Closed-walk bounds for the Kitaev model on a three-coordinated trigonal net, K = (2, 3, 3)

Spins 1/2, with their three Pauli matrices Γ, sit on an infinite three-coordinated trigonal net. Its 3D cell has twelve sites (A1 to A12), and A5(0,0,−1) is A5 shifted by (0,0,−1) cells. Each cell's 18 bonds form three symmetry classes:
class 1, K₁ = 2: A1–A4, A2–A5(0,0,−1), A3–A12, A6–A10(0,0,−1), A7–A11(1,0,−1), A8–A9 (making dimers)
class 2, K₂ = 3: A1–A2, A3–A7, A4–A5, A6–A8, A9–A10, A11–A12(−1,0,0) (making dimers)
class 3, K₃ = 3: A1–A7(−1,−1,−1), A2–A3, A4–A8(0,−1,0), A5–A6, A9–A11, A10–A12 (making dimers)
A site uses a different Γ for each of its bonds in H = Σ K ΓᵢΓⱼ. Bound the ground-state energy per site, e, without assuming a flux sector.

Bounds are rounded outwards (lower ones down, upper ones up). Gaps come from the printed bounds.

Kitaev's mapping turns H into free Majorana fermions with conserved bond signs uᵢⱼ = −uⱼᵢ = ±1. For the best signs, e = −⟨|ε|⟩/2, averaged over the eigenvalues ε of Mᵢⱼ = iKuᵢⱼ. Row sums show |ε| ≤ 8. The moments μₙ = ⟨εⁿ⟩ count closed walks, and odd loops cancel against their reverses. Let w₁, w₂, w₃, w₄, w₅, w₆, w₇ be the mean product of iu around these loops, from −1 (π flux) to 1:
w₁: A1–A2–A3–A12–A10–A9–A8–A6–A5–A4, six decagons a cell
w₂: A1–A2–A3–A12–A11(1,0,0)–A7(0,0,1)–A3(0,0,1)–A2(0,0,1)–A5–A4, six decagons a cell
w₃: A1–A2–A3–A12–A10–A6(0,0,1)–A5(0,0,1)–A4(0,0,1)–A1(0,0,1)–A2(0,0,1)–A5–A4, six dodecagons a cell
w₄: A2–A3–A12–A10–A9–A11–A12(−1,0,0)–A3(−1,0,0)–A7(−1,0,0)–A11(0,0,−1)–A9(0,0,−1)–A8(0,0,−1)–A6(0,0,−1)–A5(0,0,−1), twelve 14-site loops a cell
w₅: A1–A2–A5(0,0,−1)–A6(0,0,−1)–A8(0,0,−1)–A4(0,1,−1)–A5(0,1,−1)–A2(0,1,0)–A1(0,1,0)–A4(0,1,0)–A8–A6–A5–A4, six 14-site loops a cell
w₆: A1–A2–A3–A12–A10–A6(0,0,1)–A8(0,0,1)–A9(0,0,1)–A10(0,0,1)–A12(0,0,1)–A3(0,0,1)–A2(0,0,1)–A5–A4, six 14-site loops a cell
w₇: A1–A2–A3–A12–A10–A6(0,0,1)–A5(0,0,1)–A2(0,0,2)–A1(0,0,2)–A7(−1,−1,1)–A11(0,−1,0)–A9(0,−1,0)–A8(0,−1,0)–A4, six 14-site loops a cell
With ΣK² = 22 at A1,
  μ₂ = 22
  μ₄ = 790
  μ₆ = 32788
  μ₈ = 1462918
  μ₁₀ = 68210332 + 174960w₁ + 116640w₂
  μ₁₂ = 3276817948 + 30443040w₁ + 20995200w₂ + 839808w₃
  μ₁₄ = 160872561256 + 3334912560w₁ + 2363709600w₂ + 177339456w₃ + 17635968w₄ + 13226976w₅ + 5878656w₆ + 5878656w₇

Cauchy–Schwarz gives e ≥ −√μ₂/2 ≥ −2.3453. An even polynomial that touches t = |ε| from above at 3 and 7 uses more:
  53361 + 9223t² − 137t⁴ + t⁶ − 42000t = (t − 3)²(t − 7)²(121 + 20t + t²) ≥ 0.
Averaging gives 42000⟨|ε|⟩ ≤ 180825 for any flux. So e ≥ −2411/1120 > −2.1527.

For a trial sector, take u = 1 along each bond as listed, but −1 on A3–A12 and A8–A9, repeated in every cell. Then w₁ = 1, w₂ = 1, w₃ = 1, w₄ = 1, w₅ = 1, w₆ = 1 and w₇ = 1, and this sector has μ₄ = 790 and μ₆ = 32788. Hölder's inequality gives e ≤ −√(μ₂³/μ₄)/2 ≤ −1.8356, and polynomials under |ε| of degree 8, 12, 16, 20 and 32 give −1.9864, −2.0379, −2.0582, −2.0689 and −2.0823. An uncertified band sum is −2.0903.

Any even polynomial above |ε| on [0, 8] bounds e from below once every loop is given its worst flux. A linear program picks one of each degree, and Sturm's theorem checks it. The last two columns describe the uncertified optimum, and like the gap they use the loop relations.
degree | loop types | e ≥ | with loop relations | relative gap to −2.0823 | touches at t | w₁, w₂, w₃, w₄
2 | 0 | −2.3453 | −2.3453 | 13% | 4.7 | –
4 | 0 | −2.2258 | −2.2258 | 6.9% | 3.8, 8.0 | –
6 | 0 | −2.1473 | −2.1473 | 3.1% | 2.7, 6.6 | –
8 | 0 | −2.1289 | −2.1289 | 2.2% | 2.4, 6.1, 8.0 | –
10 | 2 | −2.1152 | −2.1152 | 1.6% | 2.0, 5.4, 7.1 | 1, 1
12 | 3 | −2.1097 | −2.1088 | 1.3% | 1.8, 4.8, 6.7, 8.0 | 1, 1, 1
14 | 7 | −2.1040 | −2.1030 | 0.99% | 1.6, 4.1, 6.2, 7.5 | 1, 1, 1, 1
16 | 12 | −2.1022 | −2.1002 | 0.86% | 1.5, 3.8, 5.9, 7.2, 8.0 | 1, 1, 1, 1
18 | 39 | −2.1007 | −2.0977 | 0.74% | 1.3, 3.4, 5.5, 6.7, 7.6 | 1, 1, 1, 1
20 | 89 | −2.1005 | −2.0962 | 0.67% | 1.2, 3.2, 5.1, 6.4, 7.4, 8.0 | 1, 1, 1, 1
Loops of types 1 and 2 merge into one of type 3, whose sign is their product. That relation requires w₁ + w₂ − w₃ ≤ 1. Without the relations, the optimum at degree 12 has w₁ = 1, w₂ = 1 and w₃ = −1, which makes the left side 3.

The best lower bound is the table's entry for degree 20 with loop relations, from a separate polynomial that isn't printed. So −2.0962 ≤ e ≤ −2.0823. The 0.0139 between the bounds is too wide for this energy argument to fix the sign of w₁, w₂ or w₃. Only w₁, w₂ and w₃ were tested in this way.